Grand potential of free fermions on the square–hexagon–dodecagon lattice with two types of bond at T = 1/4

The infinite square–hexagon–dodecagon lattice has sites A to L in each cell (r₁,r₂). With a bare letter meaning cell 0, the bonds of type 1 are the translates of A–B, A–C, B–D, C–D, E–G, E–H, F–I, F–J, G–K, H–K, I–L and J–L; those of type 2 are the translates of A–L(0,−1), B–K(1,−1), C–E, D–F, G–J(−1,0) and H–I. Spinless fermions hop with the one-particle matrix h, whose elements are −3 on type 1 and −1 on type 2, with site energies 1 on A and −1 on B, C, D, E, F, G, H, I, J, K, L measured from the chemical potential. With Boltzmann's constant 1, bound W = −5/12 − T ln 2 − Ω, where Ω is the grand potential per site.

Bounds are rounded outwards (lower ones down, upper ones up), and the gaps between them come from the printed numbers.

Over h's eigenvalues ε, Ω = ⟨ε⟩/2 − T⟨ln 2cosh(ε/2T)⟩. So W is the mean of g(x) = (1/4) ln cosh(2√x) over the spectrum of x = h². As a sum of T ln(1 + x/ν²) over Matsubara frequencies ν, g has derivatives of alternating sign. The largest absolute row sum of h is 8, so x ≤ 64.

Summing the squares in a row of hᵏ gives the diagonal of h²ᵏ.
At A, h²: 2×3² + 2×1² = 20; h⁴: 20² + 18² + 4×3² = 760; h⁶: 2×117² + 38² + 20² + 3×18² + 12² + 3×9² + 5×3² = 30626.
At B and C, h²: 2×3² + 2×1² = 20; h⁴: 20² + 18² + 6² + 4×3² + 2² = 800; h⁶: 123² + 117² + 2×40² + 36² + 2×18² + 12² + 6×9² + 2×3² = 34610.
At D, h²: 2×3² + 2×1² = 20; h⁴: 20² + 18² + 2×6² + 4×3² + 2² = 836; h⁶: 2×123² + 58² + 40² + 3×18² + 12² + 7×9² + 3² = 36914.
At E, I, J and K, h²: 2×3² + 2×1² = 20; h⁴: 20² + 18² + 2×6² + 4×3² + 2² = 836; h⁶: 2×123² + 58² + 54² + 40² + 2×18² + 12² + 6×9² + 2×3² = 39434.
At F, G and H, h²: 2×3² + 2×1² = 20; h⁴: 20² + 18² + 2×6² + 4×3² + 2² = 836; h⁶: 2×123² + 58² + 54² + 40² + 2×18² + 12² + 7×9² + 3² = 39506.
At L, h²: 2×3² + 2×1² = 20; h⁴: 20² + 18² + 2×6² + 4×3² = 832; h⁶: 2×123² + 56² + 54² + 38² + 2×18² + 12² + 5×9² + 3×3² = 38978.

For k = 0, 1, …, the moments mₖ = ⟨xᵏ⟩ begin 1, 20, 2470/3, 37666, 5488528/3, 92837580, 14606744062/3, 261875938316. The means of (64 − x)xᵏ begin 44, 1370/3, 45082/3, 1743344/3, 72753052/3, 3218071298/3.

A Gauss, Radau or Lobatto rule replaces the spectrum by a few weighted nodes with the same moments up to order K, fixing none, one or both ends of x's range as nodes. The others are the roots of a polynomial that is orthogonal under the weight which vanishes at those ends. The rule integrates a Hermite interpolant of g, whose remainder has one sign, so rules with a node at 0 give lower bounds and the others upper bounds.
K = 1: Lobatto gives (11/16) g(0) + (5/16) g(64), so W ≥ 1.195.
   Gauss gives g(20), so W ≤ 2.063.
K = 2: Radau gives (127/247) g(0) + (120/247) g(247/6), so W ≥ 1.474.
   Radau gives 0.8206 g(685/66) + (635/3539) g(64) ≈ 1.180 + 0.687, so W ≤ 1.867.
K = 3: Lobatto gives 0.4707 g(0) + 0.4463 g(32.91) + 0.08302 g(64) ≈ 0 + 1.2028 + 0.3177, so W ≥ 1.520.
   Gauss, from the roots of 1905x² − 95397x + 339490, gives 0.6189 g(3.856) + 0.381070 g(46.2216) ≈ 0.5005 + 1.2293, so W ≤ 1.730.
K = 4: Radau, from the roots of 169745x² − 12551655x + 197029039, gives 0.4352 g(0) + 0.3131 g(22.61) + 0.2517 g(51.33) ≈ 0 + 0.690 + 0.858, so W ≥ 1.548.
   Radau, from the roots of 1018481x² − 42089767x + 88998639, gives 0.55498 g(2.2354) + 0.3903 g(39.09) + 0.05473 g(64) ≈ 0.3191 + 1.1525 + 0.2094, so W ≤ 1.681.

Gaps are relative to the last row's midpoint, W ≈ 1.62, and some odd K are skipped.
K | W ≥ | W ≤ | gap/W
5 | 1.563 | 1.653 | 5.6%
6 | 1.580 | 1.643 | 3.9%
7 | 1.592 | 1.637 | 2.8%
8 | 1.606 | 1.635 | 1.8%
10 | 1.612 | 1.628 | 0.99%
12 | 1.6132 | 1.6205 | 0.45%
14 | 1.6148 | 1.6190 | 0.26%
16 | 1.6161 | 1.6185 | 0.15%
18 | 1.6164 | 1.6178 | 0.086%
20 | 1.61655 | 1.61726 | 0.044%
These rules and 20 exact moments took 0.9 s. The high-temperature series begins 10 − 2470/9 + 602656/45 − 746439808/945 ≈ −776755, with growing terms. At K = 8, knowing only x ≤ 128 gives W ≤ 1.637, and having no ceiling W ≤ 1.637, which multiply the gap by 1.1 and 1.1.

Now reverse the hopping's sign on the J–L bonds.
The moments become 1, 20, 2146/3, 29512, 3973720/3, 62955060, …, first differing at m₂. With the same K for both models, it takes K = 5 to prove that this lowers Ω, by W ≥ 1.687 against the old bound, W ≤ 1.653.